Order of two Bloch levels at Γ in a rectangular lattice with plane group p2mg

A particle in the infinite continuum has H = −∇² + V, with

V = −1.5 C₁ − C₂
C₁ = sin x sin y
C₂ = cos 2x cos y

The coordinates are the phases bᵢ·r of the cell's reciprocal basis, so ∇² = ∂x² + 0.75∂y², with energies in units of ħ²b₁²/2m. Reciprocal vectors G = (h, j) have integer entries, and |G|² = h² + 0.75j².

At Bloch vector k = (0, 0), sector A is even under (x, y) → (−x + π, y), and odd under (−x, −y). Sector B is even under (−x + π, y) and (x + π, −y). Bound their lowest levels, E_A and E_B, and Δ = E_B − E_A.

Bounds are rounded outwards (lower ones down, upper ones up). Percentages, and bounds on Δ for this V, come from the printed numbers.

Term by term V ≥ −(1.5×1 + 1×1) = −2.5, and subdividing the cell proves V ≥ v = −1.81.

Sector A has symmetrized waves of kinetic energy 0.75, 1, 1.75, …, of which seven are needed.

function | kinetic energy t | mean square
f₁ = sin y | 0.75 | 1/2
f₂ = sin x | 1 | 1/2
f₃ = sin x cos y | 1.75 | 1/4
f₄ = sin x cos 2y | 4 | 1/4
f₅ = cos 2x sin y | 4.75 | 1/4
f₆ = cos 2x sin 2y | 7 | 1/4
f₇ = sin 3x cos y | 9.75 | 1/4

C₁f₁ = (1/2) f₂ − (1/2) f₄
C₂f₁ = (1/2) f₆
Vf₁ = −0.75 f₂ + 0.75 f₄ − 0.5 f₆
C₁f₂ = (1/2) f₁ − (1/2) f₅
C₂f₂ = −(1/2) f₃ + (1/2) f₇
Vf₂ = −0.75 f₁ + 0.5 f₃ + 0.75 f₅ − 0.5 f₇

So f₁ has energy θ = 0.75, and squared couplings (after normalization) w₂ = 0.75² = 0.5625, w₄ = 0.75²/2 = 0.28125 and w₆ = 0.5²/2 = 0.125. Orthogonal to f₁ and f₂, H ≥ t + v ≥ 1.75 − 1.81 = −0.06. So E = −0.29 is a lower bound if the Schur complement of H − E on f₁ and f₂ is nonnegative. Each other function lowers that by at most the product of its couplings over t + v − E, which leaves 1/2 × [[a, b], [b, c]], with
a = 1.04 − 0.28125/2.48 − 0.125/5.48 ≥ 0.903
c = 1.29 − 0.125/0.23 − 0.28125/3.23 − 0.125/8.23 ≥ 0.644
b = −0.75
As a > 0 and ac ≥ b², E_A ≥ −0.29. From above, f₁ + u f₂ has energy (0.75 − 1.5 u + u²)/(1 + u²), and u = 0.85 gives E_A ≤ 0.12.

Sector B starts at t = 0, 0.75, 1.75, …, of which eight are needed.

function | t | mean square
g₁ = 1 | 0 | 1
g₂ = sin x sin y | 1.75 | 1/4
g₃ = cos 2y | 3 | 1/2
g₄ = cos 2x | 4 | 1/2
g₅ = sin x sin 2y | 4 | 1/4
g₆ = cos 2x cos y | 4.75 | 1/4
g₇ = cos 2x cos 2y | 7 | 1/4
g₈ = sin 3x sin 2y | 12 | 1/4

C₁g₁ = g₂
C₂g₁ = g₆
Vg₁ = −1.5 g₂ − g₆
C₁g₂ = (1/4) g₁ − (1/4) g₃ − (1/4) g₄ + (1/4) g₇
C₂g₂ = −(1/4) g₅ + (1/4) g₈
Vg₂ = −0.375 g₁ + 0.375 g₃ + 0.375 g₄ + 0.25 g₅ − 0.375 g₇ − 0.25 g₈

Here θ = 0, and w₂ = 1.5²/4 = 0.5625 and w₆ = 1²/4 = 0.25. Keeping g₁ and g₂, with E = −1.07 below 0.75 − 1.81:
a = 1.07 − 0.25/4.01 ≥ 1.007
c = 0.705 − 0.0703125/2.26 − 0.0859375/3.26 − (9/256)/6.26 − 0.015625/11.26 ≥ 0.64
b = −0.375
As a > 0 and ac ≥ b², E_B ≥ −1.07. From above, g₁ + u g₂ has energy (−0.75 u + 0.4375 u²)/(1 + 0.25 u²), and u = 0.74 gives E_B ≤ −0.27.

So far −1.19 ≤ Δ ≤ 0.02, which leaves the order open. Now let P project on a sector's n functions of least kinetic energy, listed above or not. Ritz's upper bound ignores the rest. Schur's lower bound keeps the couplings to them, but lowers V to −1.81 among them. Aronszajn's lowers W = V + 1.81 ≥ 0 to WP(PWP)⁻¹PW, and also bounds the second level, which Temple's inequality needs.

sector | n | Ritz (upper) | Schur | Aronszajn | Temple | (upper − best lower)/splitting | time
A | 1 | 0.75 | −1.13 | −0.86 | no bound | 474% | 3 ms
A | 3 | 0.09 | −0.05 | −0.04 | −0.41 | 38% | 3 ms
A | 7 | 0.016 | −0.011 | −0.009 | −0.106 | 7.4% | 2 ms
A | 16 | −0.005106 | −0.005192 | −0.005189 | −0.006277 | 0.024% | 2 ms
A | 37 | −0.00518341 | −0.00518345 | −0.00518345 | −0.00518438 | 1.2×10⁻⁵% | 3 ms
B | 1 | 0.00 | −1.07 | −1.07 | no bound | 315% | 2 ms
B | 3 | −0.277 | −0.392 | −0.374 | −0.704 | 29% | 2 ms
B | 7 | −0.3406 | −0.3454 | −0.3452 | −0.3791 | 1.4% | 2 ms
B | 16 | −0.34438 | −0.34452 | −0.34452 | −0.34652 | 0.041% | 2 ms
B | 36 | −0.34449995 | −0.34449999 | −0.34449999 | −0.34450123 | 1.2×10⁻⁵% | 3 ms

Hence −0.33931658 ≤ Δ ≤ −0.33931650, and B is lower. Among all the levels at this k (uncertified), E_A is band 2 and E_B is band 1.

First-order perturbation theory gives Δ = −0.75. Second order gives 0.75 − 0.5625/0.25 − 0.28125/3.25 − 0.125/6.25 ≈ −1.607 for A, which is provably too low, by about 472% of |Δ|. For B it gives 0 − 0.5625/1.75 − 0.25/4.75 ≈ −0.374, which is provably too low, by about 8.7% of |Δ|.

By Hellmann–Feynman, ⟨C⟩ is a level's slope in that term's amplitude. Every term has mean 0 in f₁ and g₁. The means in the converged states are uncertified, and the last column is proved.

term | mean in state A | in state B | Δ without the term
C₁ | 0.58 | 0.37 | [−0.783, −0.782]
C₂ | 0.09 | 0.09 | [−0.341, −0.340]